CH⁶⁺ at a bond length of 0.4: finding a lower bound with a short, complete proof

An electron moves around two fixed nuclei on the z axis: A, of charge 6, at z = −0.2, and B, of charge 1, at z = 0.2. Its distances are a from A and b from B. E is the ground-state energy. In atomic units, without the constant Coulomb energy between A and B,
  H = −∇²/2 + V, with V = −6/a − 1/b.
A large variational calculation gives a computed E, which guides the searches but is not used in the proofs. The task is to prove a lower bound without a basis set, and to find an upper bound.

Use the prolate spheroidal coordinates λ = 5(a + b)/2 and μ = 5(a − b)/2, and let p = λ² − μ², so that λ ≥ 1, −1 ≤ μ ≤ 1 and V = 25μ/p − 35λ/p. The lowest state is unique and has no nodes, so it is a function of λ and μ. With Δ = ∇²,
  |∇λ|² = 25(λ² − 1)/p, |∇μ|² = 25(1 − μ²)/p, ∇λ·∇μ = 0, Δλ = 50λ/p, Δμ = −50μ/p.

The local energy of φ = exp(−S) is
  W = Hφ/φ = V + ΔS/2 − |∇S|²/2.
For any state ψ of this form, integration by parts gives ⟨ψ|H − W|ψ⟩ = ∫|∇ψ − ψ∇φ/φ|²/2 ≥ 0, so E ≥ inf W (Barta's inequality). Here S must be finite inside the region. It may have cusps, but no kink across a surface, which would add a delta function to W. To be checked by hand, the proof must be short, so allow at most 25 terms in the numerator of W minus a constant, as one fraction in λ and μ. Limits are for ε → 0⁺. Proved bounds are rounded outwards, the window comes from the printed bounds, and its percentage is rounded up.

A beam search adds simple terms to S one at a time, within that limit, with constants sized from the variational calculation. At each step it keeps up to three forms of S, judged by their gap to the computed E and the length of the numerator, and in all it tries about 50. The steps below retrace the start of the winning form, and show in hindsight that all but the last fall short of the final bound. Each new term is compared with others that are picked afterwards, from those that do clearly worse, or from the best few of those that are too long for the search.

Start with S = αλ + βμ, for which
  W = −25α²(λ² − 1)/(2p) − 25β²(1 − μ²)/(2p) + 5(5α − 7)λ/p + 25(1 − β)μ/p.
A search over simple configurations finds a few that bound inf W from above.
  At λ = 1, μ = ε − 1 (at A), εW tends to C₁ = 25α/2 + 25β/2 − 30, which must not be negative.
  At λ = 1, μ = 1 − ε (at B), εW tends to C₂ = 25α/2 − 25β/2 − 5, which must not be negative.
  At λ = 2, μ = 1 (on the axis, 0.20 from B), W is W₁ = −25α²/2 + 50α/3 − 25β/3 − 15.
So inf W ≤ W₁ + 7C₁/6 + C₂/2 = −25α²/2 + 75α/2 − 105/2 = −195/8 − 25(2α − 3)²/8. Whatever the coefficients, that is at most −24.3.

Some candidates for a term γf, with all the coefficients optimized (computed):
  f | terms in the numerator | best γ | inf W
  1/(3 − μ) | 17 | −1.9 | −20.6
  λμ² | 11 | −0.099 | −22.1
The winning form has f = 1/(3 − μ), for which Δf = (50(1 − μ²)/(3 − μ)³ − 50μ/(3 − μ)²)/p, so that S = αλ + βμ + γ/(3 − μ).
The winning form has one more term, ln(1 + λ), which raises inf W to about −20.497 (computed). But no short proof is found beyond this step, so stop here.
This step's optimum has α ≈ 1.24, β ≈ 1.29 and γ ≈ −1.91. To leave room to round the coefficients, aim for E ≥ −20.65.

Round the coefficients to fractions one at a time, optimizing the rest again. Repeat with larger denominators, and keep the shortest proof found. With S = 1.24λ + 1.29μ − 1.91/(3 − μ),
  p(V + 20.65) = 20.65λ² − 35λ + 25μ − 20.65μ²
  pΔS/2 = 31λ − 32.25μ + 47.75μ/(3 − μ)² − 47.75(1 − μ²)/(3 − μ)³
  p|∇S|²/2 = 19.22(λ² − 1) + 12.5(1 − μ²)(1.29 − 1.91/(3 − μ)²)²
The variables separate, as p(W + 20.65) = F + G with
  F = 19.22 − 4λ + 1.43λ²
  G = −7.25μ − 20.65μ² + 47.75μ/(3 − μ)² − 47.75(1 − μ²)/(3 − μ)³ − 12.5(1 − μ²)(1.29 − 1.91/(3 − μ)²)²
Numerically, F is lowest near λ = 1.40, at 16.423, and G near μ = −0.78, at −16.406. As p > 0, it is enough to prove F ≥ 16.41 and G ≥ −16.41.
Clearing the denominators of F,
  N = 100(F − 16.41) = 281 − 400λ + 143λ²
Put λ = 1 + w, with w ≥ 0. Then
  N = 24 − 114w + 143w²
    Its terms come closest to cancelling near w = 0.41, so try simple squares, including some that are small there, and choose among them by linear programming:
    = 40(2 − 5w)²/7 + 8/7 + 2w/7 + w²/7
Clearing the denominators of G,
  M = 800(16.41 + G)(3 − μ)⁴ = 7868 − 4064μ − 25844μ² + 11556μ³ + 23343μ⁴ − 7252μ⁵ + 121μ⁶
Put μ = 1 − 2v, with 0 ≤ v ≤ 1. Then
  M = 5728 − 73508v + 312708v² − 278624v³ − 177632v⁴ + 208832v⁵ + 7744v⁶
    Its terms come closest to cancelling near v = 0.89, so try simple squares, including some that are small there, and choose among them by linear programming:
    = 3v³(1160 + 41v)(7 − 8v)² + 125(7 − 50v + 48v²)²/2 + 2485(1 − 6v + 5v²)² + 4(1 − v³)(43 + 6v + 28v² + 32v³) + 17/2 + 38v + 36v²
In the final forms, every term is a product of squares and of factors that are nonnegative in the allowed ranges, so W ≥ −20.65 everywhere, and E ≥ −20.65.

For an upper bound, try ψ = P exp(−S), with S = αλ and P a polynomial. With the parameters optimized (computed), a constant polynomial gives −15.585. Add up to three more terms, one at a time, for as long as each closes at least 5% of the gap to the computed E and leaves the working short.
For the first of them, 10 candidates are tried. The best, and a few of those that do clearly worse, would give:
  λ²: −15.587
  λμ: −18.727
  μ: −19.453
  λ: −15.588
Keep μ.
The other nine are tried for the next term, and are listed in the same way:
  μ³: −19.473
  λ³: −19.453
  μ²: −20.398
  λμ: −19.453
  λμ²: −20.264
Keep μ².
The other eight are tried for the next term, and are listed in the same way:
  μ³: −20.477
  λ²μ²: −20.398
  λμ²: −20.398
Keep μ³.

Take S = 5λ/4 and P = 11 − 12μ + 8μ² − 3μ³. By the variational principle E ≤ ⟨WP² + |∇P|²/2⟩/⟨P²⟩, where ⟨X⟩ is the mean of X with weight exp(−2S). Here
  W = V + ΔS/2 − |∇S|²/2 = 5(125 − 24λ + 160μ − 125λ²)/(32p)
  P² = 121 − 264μ + 320μ² − 258μ³ + 136μ⁴ − 48μ⁵ + 9μ⁶
  |∇P|²/2 = 25(144 − 384μ + 328μ² + 96μ³ − 391μ⁴ + 288μ⁵ − 81μ⁶)/(2p)
The volume element is proportional to λ² − μ², with μ from −1 to 1 and λ from 1 to ∞. Every integrand is then a polynomial times exp(−kλ), and the integrals Aₙ of λⁿ exp(−kλ) obey Aₙ = A₀ + nAₙ₋₁/k.
With the exact means, ⟨P²⟩ ≈ 234.113 and ⟨WP² + |∇P|²/2⟩ ≈ −4793.86, which proves E ≤ −20.476.

Together, −20.65 ≤ E ≤ −20.476, a window of 0.174. The continuum starts at 0, so the state is bound, and the window is at most 0.85% of its binding energy.